The zero-point energy of springs on a bow tie

Each site has a position x and a momentum p = −i∂/∂x. Enclose the lowest eigenvalue E₀ of
  (a) 2H = Σ pᵢ² + 4x₁² + 4x₂² + x₃² + x₄² + x₅² + 2(x₁ − x₂)² + (x₁ − x₃)² + (x₂ − x₃)² + (x₃ − x₄)² + (x₃ − x₅)² + 2(x₄ − x₅)²
  (b) 2H = Σ pᵢ² + 4x₁² + 4x₂² + 4x₃² + 4x₄² + 4x₅² + (x₁ − x₂)² + (x₁ − x₃)² + (x₂ − x₃)² + (x₃ − x₄)² + (x₃ − x₅)² + (x₄ − x₅)²
  (c) 2H = Σ pᵢ² + 3x₁² + 3x₂² + 3x₃² + 4x₄² + 3x₅² + 4(x₁ − x₂)² + (x₁ − x₃)² + (x₂ − x₃)² + 4(x₃ − x₄)² + 4(x₃ − x₅)² + (x₄ − x₅)²

Bounds are rounded outwards (lower ones down, upper ones up), and the rounded matrix W has its diagonal lowered where the proof needs it. Percentages come from the rounded numbers as printed.

(a) The potential is xᵀKx/2, with K = [[7, −2, −1, 0, 0], [−2, 7, −1, 0, 0], [−1, −1, 5, −1, −1], [0, 0, −1, 4, −2], [0, 0, −1, −2, 4]]. Dropping the springs gives E₀ ≥ 7/2 = 3.5, and a product of Gaussians gives E₀ ≤ ½Σ√Kᵢᵢ = 2 + √5/2 + √7 ≤ 5.7638. The exact answer is ½ tr √K, so let W be a rounded, symmetric √K. With A = ∇ + Wx and R = K − W², 2H = A†·A + ΣWᵢᵢ + xᵀRx. If R is diagonally dominant then R ⪰ 0, and ½ tr W is a lower bound. The energy of the state exp(−xᵀWx/2) exceeds that by ¼ tr(RW⁻¹), which is at most (tr R)/(4w) if W ⪰ w > 0.

Take W = [[2.5, −0.4, −0.2, 0, 0], [−0.4, 2.5, −0.2, 0, 0], [−0.2, −0.2, 2, −0.3, −0.3], [0, 0, −0.3, 1.7, −0.5], [0, 0, −0.3, −0.5, 1.7]].
Then R = [[0.55, −0.04, −0.18, −0.06, −0.06], [−0.04, 0.55, −0.18, −0.06, −0.06], [−0.18, −0.18, 0.74, −0.04, −0.04], [−0.06, −0.06, −0.04, 0.77, −0.39], [−0.06, −0.06, −0.04, −0.39, 0.77]], whose diagonal dominates by 0.21, 0.21, 0.3, 0.22, 0.22. So E₀ ≥ 5.2. Gershgorin's discs give w = 0.9, and E₀ ≤ 5.2 + 3.38/(4·0.9) = 221/36 ≤ 6.1389, which does not improve on the earlier upper bound.

Take W = [[2.58, −0.4, −0.24, −0.02, −0.02], [−0.4, 2.58, −0.24, −0.02, −0.02], [−0.24, −0.24, 2.14, −0.28, −0.28], [−0.02, −0.02, −0.28, 1.88, −0.54], [−0.02, −0.02, −0.28, −0.54, 1.88]].
Then R = [[0.1252, 0.0056, 0.0256, 0.0032, 0.0032], [0.0056, 0.1252, 0.0256, 0.0032, 0.0032], [0.0256, 0.0256, 0.1484, −0.0352, −0.0352], [0.0032, 0.0032, −0.0352, 0.0948, −0.0488], [0.0032, 0.0032, −0.0352, −0.0488, 0.0948]], whose diagonal dominates by 0.0876, 0.0876, 0.0268, 0.0044, 0.0044. So E₀ ≥ 5.53. Gershgorin's discs give w = 1.02, and E₀ ≤ 5.53 + 0.5884/(4·1.02) ≤ 5.6743.

Hence 5.53 ≤ E₀ ≤ 5.6743, a gap of 6.6% of the upper bound on what the springs add (5.6743 − 3.5 = 2.1743). Numerically (uncertified) E₀ ≈ 5.5956, so the upper bound has 55% of the slack.

(b) Now K = [[6, −1, −1, 0, 0], [−1, 6, −1, 0, 0], [−1, −1, 8, −1, −1], [0, 0, −1, 6, −1], [0, 0, −1, −1, 6]]. Without springs, E₀ ≥ 5, and a product of Gaussians gives E₀ ≤ ½Σ√Kᵢᵢ = √2 + 2√6 ≤ 6.3132.

Take W = [[2.4, −0.2, −0.2, 0, 0], [−0.2, 2.4, −0.2, 0, 0], [−0.2, −0.2, 2.8, −0.2, −0.2], [0, 0, −0.2, 2.4, −0.2], [0, 0, −0.2, −0.2, 2.4]].
Then R = [[0.16, −0.08, 0, −0.04, −0.04], [−0.08, 0.16, 0, −0.04, −0.04], [0, 0, 0, 0, 0], [−0.04, −0.04, 0, 0.16, −0.08], [−0.04, −0.04, 0, −0.08, 0.16]], whose diagonal dominates by 0, 0, 0, 0, 0. So E₀ ≥ 6.2. Gershgorin's discs give w = 2, and E₀ ≤ 6.2 + 0.64/(4·2) = 6.28.

Hence 6.2 ≤ E₀ ≤ 6.28, a gap of 6.3% of the upper bound on what the springs add (6.28 − 5 = 1.28). Numerically E₀ ≈ 6.2638, so the lower bound has 80% of the slack.

(c) Now K = [[8, −4, −1, 0, 0], [−4, 8, −1, 0, 0], [−1, −1, 13, −4, −4], [0, 0, −4, 9, −1], [0, 0, −4, −1, 8]]. Without springs, E₀ ≥ 1 + 2√3 ≥ 4.4641, and a product of Gaussians gives E₀ ≤ ½Σ√Kᵢᵢ = 3/2 + 3√2 + √13/2 ≤ 7.5455.

Take W = [[2.5, −0.7, −0.2, 0, 0], [−0.7, 2.5, −0.2, 0, 0], [−0.2, −0.2, 3.4, −0.7, −0.7], [0, 0, −0.7, 2.8, −0.3], [0, 0, −0.7, −0.3, 2.6]].
Then R = [[1.22, −0.54, 0.04, −0.14, −0.14], [−0.54, 1.22, 0.04, −0.14, −0.14], [0.04, 0.04, 0.38, 0.13, −0.01], [−0.14, −0.14, 0.13, 0.58, 0.13], [−0.14, −0.14, −0.01, 0.13, 0.66]], whose diagonal dominates by 0.36, 0.36, 0.16, 0.04, 0.24. So E₀ ≥ 6.9. Gershgorin's discs give w = 1.6, and E₀ ≤ 6.9 + 4.06/(4·1.6) = 2411/320 ≤ 7.5344.

Take W = [[2.68, −0.74, −0.2, −0.02, −0.02], [−0.74, 2.68, −0.2, −0.02, −0.02], [−0.2, −0.2, 3.44, −0.66, −0.68], [−0.02, −0.02, −0.66, 2.88, −0.26], [−0.02, −0.02, −0.68, −0.26, 2.7]].
Then R = [[0.2292, −0.0744, 0.0492, −0.0408, −0.0484], [−0.0744, 0.2292, 0.0492, −0.0408, −0.0484], [0.0492, 0.0492, 0.1884, −0.0136, −0.0044], [−0.0408, −0.0408, −0.0136, 0.2016, 0.0012], [−0.0484, −0.0484, −0.0044, 0.0012, 0.1792]], whose diagonal dominates by 0.0164, 0.0164, 0.072, 0.1052, 0.0768. So E₀ ≥ 7.19. Gershgorin's discs give w = 1.7, and E₀ ≤ 7.19 + 1.0276/(4·1.7) ≤ 7.3412.

Hence 7.19 ≤ E₀ ≤ 7.3412, a gap of 5.3% of the upper bound on what the springs add (7.3412 − 4.4641 = 2.8771). Numerically E₀ ≈ 7.2835, so the lower bound has 62% of the slack.